Slowest relaxation of a stirred mixture of 4 species

N particles react by
A + B ⇌ A + C, k = 1 forward, 1 back
A + C ⇌ B + D, k = 9 forward, 3 back
A + D ⇌ B + C, k = 1 forward, 3 back
2B ⇌ 2C, k = 3 forward, 3 back
2B ⇌ C + D, k = 3 forward, 1 back
at rates k·nn′/N, or k·n(n − 1)/N for like reactants. Bound the master equation's least nonzero decay rate Δ, over all compositions, as N → ∞.

All bounds are rounded outwards (lower ones down, upper ones up). The percentage width comes from the printed bounds.

Write dp/dt = −Hp/N. Detailed balance holds at A:B:C:D = 1:1:1:3, so H is similar to a sum of positive terms hᵢⱼ, one for each pair of particles. Two particles: H = [[1,−1,0], [−1,10,−3], [0,−9,3]] on AB,AC,BD; H = [[1,−3], [−1,3]] on AD,BC; H = [[12,−6,−1], [−6,6,0], [−6,0,1]] on BB,CC,CD; and H = 0 on any other pair. So a pair term has norm 16.

Upper bounds. The fractions obey a′ = −9ac − ad + 3bc + 3bd, b′ = −ab + 10ac + ad − 12b² − 3bc − 3bd + 6c² + 2cd, c′ = ab − 10ac + ad + 9b² − 3bc + 3bd − 6c² − cd, d′ = 9ac − ad + 3b² + 3bc − 3bd − cd. Near an equilibrium, linear observables are eigenfunctions up to an error of order 1/√N, so each nonzero eigenvalue x of the linearized dynamics is at least Δ. Among the species present, its matrix is minus the Jacobian. For absent species it is instead minus the rate matrix of one such particle in that background, which counts as lost when a reaction leaves two of them. For example, by composition A:B:C:D,
1:0:0:0 has [[0,0,0,0], [0,1,−1,0], [0,−1,10,0], [0,0,0,1]], x(x − 1)(x² − 11x + 9) = 0, so Δ ≤ (11 − √85)/2 ≤ 0.8903.
0:0:0:1 has [[1,0,0,0], [0,3,0,0], [0,0,1,0], [0,0,0,0]], x(x − 1)²(x − 3) = 0, so Δ ≤ 1.
1:1:1:3 has [[12,−12,6,−2], [−12,37,−25,0], [6,−25,28,−3], [−6,0,−9,5]]/6, x(6x − 11)(6x² − 71x + 96) = 0, so Δ ≤ (71 − √2737)/12 ≤ 1.557.

Lower bounds. H² sums products of pair terms that coincide (≥ 0), share one particle (T) or are disjoint (R ≥ 0). If T + tR ≥ κH for n particles and some fixed t, averaging over the n-subsets of N particles gives T + tR(n − 3)/(N − 3) ≥ κH(N − 2)/(n − 2). For large N the left side is at most H², so Δ ≥ κ/(n − 2).

Lower bounds on Δ as n grows. Knabe's version uses only the n-particle gap ε and the pair term's norm, and the other columns are κ/(n − 2):
n | largest matrix | gap ε of H ≥ | Knabe (ε − 16)/(n − 2) | t = 0 | t = 1 | t = 100 | seconds
3 | 18 | 0.3539 | none | fails (≈ −7.6) | fails (≈ −7.6) | fails (≈ −7.6) | 0.02
4 | 33 | 0.8465 | none | fails (≈ −3.8) | fails (≈ −3.2) | fails (≈ −2.0) | 0.02
5 | 54 | 1.453 | none | fails (≈ −2.4) | fails (≈ −1.7) | fails (≈ −0.0053) | 0.02
7 | 118 | 3.018 | none | fails (≈ −1.3) | fails (≈ −0.67) | 0.616 | 0.07
10 | 284 | 6.216 | none | fails (≈ −0.63) | fails (≈ −0.088) | 0.8891 | 0.3

So 0.8891 ≤ Δ ≤ 0.8903, a width of 0.13% of the upper bound. A worst state (uncertified) at n = 10, t = 100 has mean composition 90:10:<1:≈0%, against 100:0:0:0% for the best equilibrium above.